Casimir inequalities for a spin-½ Heisenberg strip with three sites, two squares and four pentagons per cell

Each cell n ∈ ℤ has spins aₙ, bₙ and cₙ of length ½ (ħ = 1), and

H = Σₙ [aₙ·cₙ + aₙ·aₙ₊₁ + aₙ·bₙ₊₁ + bₙ·bₙ₊₁ + bₙ·cₙ₊₁ + cₙ·aₙ₊₂].

Bound the ground-state energy per cell, e, in exact rationals by adding angular momenta.

Bounds and percentage ranges are rounded outwards (lower ends down, upper ends up), but a fraction's decimal after ≈ is rounded to the nearest. The gap and percentages come from the printed bounds.

Averaged over n, let x = ⟨aₙ·cₙ⟩, y = ⟨aₙ·aₙ₊₁⟩, z = ⟨aₙ·bₙ₊₁⟩, u = ⟨bₙ·bₙ₊₁⟩, v = ⟨bₙ·cₙ₊₁⟩ and w = ⟨cₙ·aₙ₊₂⟩, so that e = x + y + z + u + v + w. A block here is two groups of spins, with one coupling inside each and one between them. The pairs in a group of total length A add up to [A(A + 1) − Σs(s + 1)]/2, and groups of lengths A ≥ B have a scalar product in [−B(A + 1), AB]. A block's lowest level is a linear inequality on the means, and a linear program combines these.

Single bonds give x ≥ −3/4, y ≥ −3/4, z ≥ −3/4, u ≥ −3/4, v ≥ −3/4 and w ≥ −3/4, so e ≥ −3/4 − 3/4 − 3/4 − 3/4 − 3/4 − 3/4 = −9/2 = −4.5.

Blocks of three spins:
- c₁·(a₁ + a₃) ≥ −½×(1 + 1), so x + w ≥ −1 (the last optimum had −3/2).
- a₂·(a₁ + a₃) ≥ −½×(1 + 1), so y ≥ −1/2 (was −3/4).
- b₂·(a₁ + c₃) ≥ −½×(1 + 1), so z + v ≥ −1 (was −3/2).
- b₂·(b₁ + b₃) ≥ −½×(1 + 1), so u ≥ −1/2 (was −3/4).
Then e = (x + w) + y + (z + v) + u ≥ −1 − 1/2 − 1 − 1/2 = −3. An optimal point is x = −1/2, y = −1/2, z = −1/2, u = −1/2, v = −1/2, w = −1/2.

Blocks of four spins:
- c₂·(b₁ + a₂ + a₄) ≥ −½×(3/2 + 1), so x + v + w ≥ −5/4 (was −3/2).
- a₂·(a₁ + a₃ + b₃) ≥ −½×(3/2 + 1), so 2y + z ≥ −5/4 (was −3/2).
- b₂·(a₁ + b₁ + b₃) ≥ −½×(3/2 + 1), so z + 2u ≥ −5/4 (was −3/2).
Then e = (x + v + w) + (1/2)(2y + z) + (1/2)(z + 2u) ≥ −5/4 − 5/8 − 5/8 = −5/2 = −2.5. An optimal point is x = −5/12, y = −5/12, z = −5/12, u = −5/12, v = −5/12, w = −5/12.

Blocks of five spins:
- a₂·(a₁ + c₂ + a₃ + b₃) ≥ −½×(2 + 1), so x + 2y + z ≥ −3/2 (was −5/3).
- a₃·(c₁ + a₂ + c₃ + b₄) ≥ −½×(2 + 1), so x + y + z + w ≥ −3/2 (was −5/3).
- a₃·(c₁ + a₂ + c₃ + a₄) ≥ −½×(2 + 1), so x + 2y + w ≥ −3/2 (was −5/3).
- a₃·(c₁ + a₂ + a₄ + b₄) ≥ −½×(2 + 1), so 2y + z + w ≥ −3/2 (was −5/3).
- b₂·(a₁ + b₁ + b₃ + c₃) ≥ −½×(2 + 1), so z + 2u + v ≥ −3/2 (was −5/3).
Then e = (1/8)(x + 2y + z) + (1/4)(x + y + z + w) + (1/8)(x + 2y + w) + (1/2)(x + v + w) + (1/8)(2y + z + w) + (1/2)(z + 2u + v) ≥ −3/16 − 3/8 − 3/16 − 5/8 − 3/16 − 3/4 = −37/16 = −2.3125. An optimal point is x = −3/8, y = −3/8, z = −3/8, u = −5/16, v = −1/2, w = −3/8.

Blocks of six spins:
- a₃·(c₁ + a₂ + c₃ + a₄ + b₄) ≥ −½×(5/2 + 1), so x + 2y + z + w ≥ −7/4 (was −15/8).
Then e = (1/2)(x + 2y + z + w) + (1/2)(x + v + w) + (1/2)(z + 2u + v) ≥ −7/8 − 5/8 − 3/4 = −9/4 = −2.25. An optimal point is x = −3/4, y = −1/4, z = −1/4, u = −1/2, v = −1/4, w = −1/4.

Bring in the uncoupled p = ⟨bₙ·aₙ₊₁⟩, q = ⟨aₙ·aₙ₊₂⟩ and r = ⟨bₙ·aₙ₊₃⟩, which must cancel in the end:
- With b₁ + a₂ + a₄ of length ½ or 3/2, 3 c₂·(b₁ + a₂ + a₄) + b₁·a₂ + b₁·a₄ + a₂·a₄ is at least −9/4 − 3/4 = −3 or −15/4 + 3/4 = −3, so 3x + 3v + 3w + p + q + r ≥ −3.
- With a₁ + b₂ of length 0 or 1, −2 a₃·(a₁ + b₂) + a₁·b₂ is at least 0 − 3/4 = −3/4 or −1 + 1/4 = −3/4, so z − 2p − 2q ≥ −3/4.
- b₁·a₄ ≤ ½×½, so r ≤ 1/4.
Then e = (5/12)(x + 2y + z + w) + (1/12)(x + 2y + w) + (1/6)(3x + 3v + 3w + p + q + r) + (1/2)(z + 2u + v) + (1/12)(z − 2p − 2q) − (1/6)r ≥ −35/48 − 1/8 − 1/2 − 3/4 − 1/16 − 1/24 = −53/24 ≈ −2.2083. An optimal point is x = −1/4, y = −11/24, z = −1/4, u = −1/3, v = −7/12, w = −1/3, p = 1/12, q = 1/6, r = 1/4.

All two-group blocks of up to six among nine consecutive spins (ordered a₁, b₁, c₁, a₂, …), with 24 unknowns, give e ≥ −2.0592 from 24 inequalities, a separate certificate that is not printed. The uncoupled p, q and r were picked with hindsight, by trying subsets of the means in this program's certificate.

From above, take products of blocks in which two groups at full length are coupled to their least total spin. The projection theorem gives the moments, and a bond between blocks has their product. Periods of 1, 2 and 3 cells were searched.
- Single spins, repeated every two cells: point a₁, b₁, c₂ up and c₁, a₂, b₂ down. Then x = −1/4, y = −1/4, z = −1/4, u = −1/4, v = 1/4 and w = −1/4, so e ≤ −1.
- Pairs, repeated every two cells: couple b₁ with b₂ to a singlet, so that ⟨b₁·b₂⟩ = −3/4; point a₁, c₂ up and c₁, a₂ down. Then x = −1/4, y = −1/4, z = 0, u = (−3/4 + 0)/2 = −3/8, v = 0 and w = −1/4, so e ≤ −9/8 = −1.125.
- Up to four spins, repeated every three cells: couple a₁ + a₃ (spin 1) with c₁ + a₂ (spin 1) to a singlet, so that, for example, ⟨a₁·c₁⟩ = −1/2; couple b₁ with c₂ to a singlet, so that ⟨b₁·c₂⟩ = −3/4; couple b₃ + c₃ (spin 1) with b₂ to total spin ½, pointing up, so that, for example, ⟨b₂·b₃⟩ = −1/2, ⟨bᶻ₃⟩ = 1/3 and ⟨bᶻ₂⟩ = −1/6. Then x = (−1/2 + 2×0)/3 = −1/6, y = (−2×1/2 + 0)/3 = −1/3, z = 0, u = (2×0 − 1/2)/3 = −1/6, v = (−3/4 − 1/2 + 0)/3 = −5/12 and w = (−1/2 + 2×0)/3 = −1/6, so e ≤ −5/4 = −1.25.

Numerically, locally translation-invariant density matrices on 11 spins certify e ≥ −1.894 (1 s for the best cluster tried), and a matrix-product state of bond dimension 32 certifies e ≤ −1.754 (2 s). The gap between the rational bounds −2.0592 (from all two-group blocks) and −5/4 is 0.809, about 46% of |e| ≈ 1.754. By the numerical bounds, the rational lower bound's own error is 20 to 38% of that gap.

The matrix-product state has x = −0.248, y = −0.287, z = −0.191, u = −0.316, v = −0.343, w = −0.370, p = 0.051, q = 0.121 and r = 0.159 (uncertified). Its excess over −53/24, which includes its own error, is the sum of each inequality's slack times its multiplier:

inequality | slack | multiplier | product
x + 2y + z + w ≥ −7/4 | 0.367 | 5/12 | 0.153
x + 2y + w ≥ −3/2 | 0.308 | 1/12 | 0.026
3x + 3v + 3w + p + q + r ≥ −3 | 0.448 | 1/6 | 0.075
z + 2u + v ≥ −3/2 | 0.334 | 1/2 | 0.167
z − 2p − 2q ≥ −3/4 | 0.215 | 1/12 | 0.018
r ≤ 1/4 | 0.091 | 1/6 | 0.015

These products, from the rounded means, add up to 0.454.

With coupling J on the w bonds, e = x + y + z + u + v + Jw. Keep to coupled pairs. Other blocks then matter too:
- c₂·(b₁ + a₂) ≥ −½×(1 + 1), so x + v ≥ −1.

J | optimal x, y, z, u, v, w | e ≥
0 to 1 | −3/4, −1/4, −1/4, −1/2, −1/4, −1/4 | −2 − (1/4)J
1 to 4 | −1/4, −1/4, −1/4, −1/2, −1/4, −3/4 | −3/2 − (3/4)J